A particle in a dodecomino with one partition

A B · ·
C D E F
G H I ·
J K L ·

A to L are unit squares. A wall of zero thickness stands between A and C. Bound the lowest eigenvalue λ of the continuum −∇² in the lettered region, with ψ = 0 on its walls. How much does λ rise when one square is removed?

Bounds, including those on each rise, are rounded outwards (lower ones down, upper ones up). Gaps and rises come from the printed bounds.

Enlarging the region lowers λ, so the enclosing 4×4 box gives λ ≥ π²(1/16 + 1/16) ≥ 1.233. Rounding it into a disc of the same area 12 also lowers it (Faber–Krahn), so λ ≥ 2.4048²π/12 ≥ 1.514. Along a wall-to-wall chord of length ℓ, the kinetic energy is at least π²/ℓ² per unit probability. Summed over the axis-parallel chords through a point, 1/ℓ² is 1/16 + 1/16 = 1/8 in D; 1/16 + 1/9 = 25/144 in C, E, H and K; 1/9 + 1/9 = 2/9 in G, I, J and L; 1/16 + 1/4 = 5/16 in B; 1/16 + 1 = 17/16 in F; 1/4 + 1 = 5/4 in A. So λ ≥ π²/8 ≥ 1.233.

The inscribed 3×3 rectangle CDEGHIJKL gives λ ≤ 2π²/9 ≤ 2.194. A better trial state mixes the normalized ground states of three rectangles, each extended by zero: u₁ on CDEGHIJKL (3×3, level 2.194), u₂ on BDHK (1×4, level 10.49) and u₃ on CDEF (4×1, level 10.49). Where they overlap, (∫uᵢuⱼ, ∫∇uᵢ·∇uⱼ) is (0.638, 1.10) for u₁u₂; (0.319, 0.547) for u₁u₃; (0.335, 0.415) for u₂u₃. These are rounded to the safe side, and ψ = 50u₁ + 2u₂ + u₃ has ∫ψ² ≥ 2665.84 and ∫|∇ψ|² ≤ 5813.81, so λ ≤ 2.181.

Hersch's method gives each shared edge its own number p, and adds p∫ψ² over that edge to the energy on one side and −p∫ψ² on the other, which changes nothing in total. Each square then separates into intervals with these Robin coefficients at their ends (∞ at walls), and λ is at least the lowest square's level. The table gives each interval's two coefficients and its ground state, with rounded constants and coordinates measured within the square, and adds up the exact levels, each rounded down.

square | x ends: ground state | y ends: ground state | level ≥
A | (∞, −2.82): sinh(2.80x) | (∞, ∞): sin(πy) | −7.836 + 9.869 = 2.033
B | (2.82, ∞): sin(2.43(1−x)) | (−2.05, ∞): sinh(1.97(1−y)) | 5.906 − 3.890 = 2.016
C | (∞, −0.9): sin(0.542x) | (−0.35, ∞): sin(1.31(1−y)) | 0.294 + 1.715 = 2.009
D | (0.9, 0.8): cos(1.22x − 0.64) | (−0.4, 2.05): sin(0.727(1−y) + 0.34) | 1.482 + 0.528 = 2.010
E | (−0.8, 2.82): sinh(0.376(1−x) + 0.13) | (−0.15, ∞): sin(1.47(1−y)) | −0.142 + 2.158 = 2.016
F | (−2.82, ∞): sinh(2.80(1−x)) | (∞, ∞): sin(πy) | −7.836 + 9.869 = 2.033
G | (∞, −0.6): sin(1.05x) | (0.66, 0.35): cos(0.956y − 0.60) | 1.108 + 0.913 = 2.021
H | (0.6, 0.53): cos(1.02x − 0.53) | (0.68, 0.4): cos(0.988y − 0.60) | 1.030 + 0.975 = 2.005
I | (−0.53, ∞): sin(1.13(1−x)) | (0.68, 0.15): cos(0.850y − 0.67) | 1.284 + 0.721 = 2.005
J | (∞, −0.62): sin(1.03x) | (∞, −0.66): sin(0.976y) | 1.057 + 0.953 = 2.010
K | (0.62, 0.6): cos(1.05x − 0.53) | (∞, −0.68): sin(0.949y) | 1.105 + 0.900 = 2.005
L | (−0.6, ∞): sin(1.05(1−x)) | (∞, −0.68): sin(0.949y) | 1.108 + 0.900 = 2.008

Hence λ ≥ 2.005, set by H, I and K. Subdividing tightens this. Each row below uses the optimal p on its grid for the lower bound, and Rayleigh–Ritz with piecewise biquadratic functions for the upper one. Graded parts grow as 1:3:5:… from both ends.

parts per side | numbers p | functions | lower | upper | gap/upper | time
1 | 15 | 31 | 2.009 | 2.101 | 4.4% | 6 ms
2 equal | 78 | 157 | 2.033 | 2.088 | 2.6% | 10 ms
4 equal | 348 | 697 | 2.054 | 2.083 | 1.4% | 30 ms
8 equal | 1464 | 2929 | 2.066 | 2.080 | 0.67% | 0.1 s
8 graded | 1464 | 2929 | 2.0723 | 2.0783 | 0.29% | 0.1 s
16 graded | 6000 | 12001 | 2.0760 | 2.0779 | 0.091% | 0.7 s

The certificate's 2.005 closes 87% of the gap between Faber–Krahn's 1.514 and the upper bound 2.0779.

Removing a square can only raise λ. The same method encloses the new level, here for seven of the squares, favouring the well-occupied ones, beside the (uncertified) probability that each held before. Rises are measured from [2.0760, 2.0779].

removed | probability | lower | upper | rise
B, which cuts off A | 0.4% | 2.170 | 2.172 | 4.4% to 4.7%
D, which cuts off AB | 15% | 3.400 | 3.405 | 63% to 65%
E, which cuts off F | 5.1% | 2.688 | 2.694 | 29% to 30%
G | 11% | 3.208 | 3.217 | 54% to 55%
H | 35% | 6.762 | 6.823 | 225% to 229%
I | 12% | 3.277 | 3.285 | 57% to 59%
L | 3.3% | 2.537 | 2.546 | 22% to 23%